Quenched free energy of a disordered antiferromagnetic Ising chain in a field

Ising spins ± sit on an infinite chain. A step adds a spin, with weight x if it differs from the last one, times u if it is +. Steps are independently of type A with u = 4 or B with u = 3, with probabilities 3/4 and 1/4, and x = 2 throughout. Bound γ = lim ⟨ln Z⟩/N = −βf per step.

Bounds are rounded outwards (lower ones down, upper ones up), as are the least and greatest ratios below. Gaps come from the printed numbers.

The state is the last spin, + or −. From the old state (row) to the new (column), the transfer matrices are A = [4 2; 8 1] and B = [3 2; 6 1].

By Jensen, averaging Z itself bounds γ from above: (3/4)A + (1/4)B = [15 8; 30 4]/4 has the characteristic polynomial 4λ² − 19λ − 45 and top eigenvalue (19 + √1081)/8 ≈ 6.4848, so γ ≤ 1.8695. Multiplying each type's matrix by some c > 0 only adds ⟨ln c⟩ to γ, but can improve this annealed bound (Morita). Annealing shifts the types' frequencies to 0.783 and 0.217, and c = (5, 6) counters that. It gives [78 42; 156 21]/4, with eigenvalue (99 + 3√3273)/8 ≈ 33.8288, and subtracting (3/4) ln 5 + (1/4) ln 6 leaves γ ≤ 1.8663. Such weights on runs of 2, 3 and 4 steps give 1.8662918, 1.8662917 and 1.8662917. From below, ln Z is convex in the entries' logarithms, so each entry may be replaced by its geometric mean: [3.7224 2; 7.4448 1] has eigenvalue 6.4530, and γ ≥ 1.8645.

End the product of matrices with the column e = (3, 4), which doesn't change γ. A step M after the k steps W multiplies Z by a weighted mean of the ratios of WMe's components to We's, whatever came earlier. So the mean logarithms of the least and greatest ratio bound γ.
k = 0: Ae = (20, 28): 20/3 to 7; Be = (17, 22): 11/2 to 17/3. So (3/4) ln(20/3) + (1/4) ln(11/2) ≤ γ ≤ (3/4) ln 7 + (1/4) ln(17/3), or 1.849 ≤ γ ≤ 1.894.
k = 1: AAe = (136, 188): 47/7 to 34/5; ABe = (112, 158): 28/5 to 79/14; BAe = (116, 148): 74/11 to 116/17; BBe = (95, 124): 95/17 to 62/11. So (9/16) ln(47/7) + (3/16) ln(28/5) + (3/16) ln(74/11) + (1/16) ln(95/17) ≤ γ ≤ (9/16) ln(34/5) + (3/16) ln(79/14) + (3/16) ln(116/17) + (1/16) ln(62/11), or 1.859 ≤ γ ≤ 1.871.
k = 2: AAAe = (920, 1276): 115/17 to 319/47; AABe = (764, 1054): 527/94 to 191/34; ABAe = (760, 1076): 95/14 to 538/79; ABBe = (628, 884): 442/79 to 157/28; BAAe = (784, 1004): 196/29 to 251/37; BABe = (652, 830): 415/74 to 163/29; BBAe = (644, 844): 644/95 to 211/31; BBBe = (533, 694): 347/62 to 533/95. So 1.8650 ≤ γ ≤ 1.8683.
k = 3: AAAAe = (6232, 8636): 6.768 to 779/115; AAABe = (5164, 7166): 5.613 to 5.616; AABAe = (5192, 7156): 6.789 to 6.796; AABBe = (4280, 5908): 5.602 to 5.606; ABAAe = (5144, 7276): 6.762 to 643/95; ABABe = (4268, 6046): 5.615 to 5.619; ABBAe = (4264, 5996): 6.782 to 6.790; ABBBe = (3520, 4958): 880/157 to 5.609; BAAAe = (5312, 6796): 6.768 to 332/49; BAABe = (4400, 5638): 275/49 to 5.616; BABAe = (4432, 5636): 6.790 to 6.798; BABBe = (3652, 4652): 913/163 to 5.605; BBAAe = (4360, 5708): 6.763 to 6.771; BBABe = (3616, 4742): 904/161 to 5.619; BBBAe = (3620, 4708): 6.783 to 6.792; BBBBe = (2987, 3892): 5.604 to 5.609. The unrounded ratios give 1.86577 ≤ γ ≤ 1.86662.

Gaps are relative to the plain annealed bound's excess over the last row's midpoint, 0.0032.
k | sequences | γ ≥ | γ ≤ | gap | time
3 | 16 | 1.86577 | 1.86662 | 27% | <0.01 s
4 | 32 | 1.86620 | 1.86643 | 7.2% | <0.01 s
5 | 64 | 1.866254 | 1.866316 | 1.9% | <0.01 s
6 | 128 | 1.866285 | 1.866302 | 0.53% | <0.01 s
7 | 256 | 1.8662890 | 1.8662934 | 0.14% | <0.01 s
8 | 512 | 1.8662912 | 1.8662924 | 0.038% | <0.01 s
10 | 2,048 | 1.866291655 | 1.866291738 | 0.0026% | 0.01 s

The periodic chain AABA = [1216 386; 1664 541] grows at 1.8666 per step, above γ. Long pure stretches, with eigenvalues (5 + √73)/2 and 2 + √13, give 1.8655, below γ.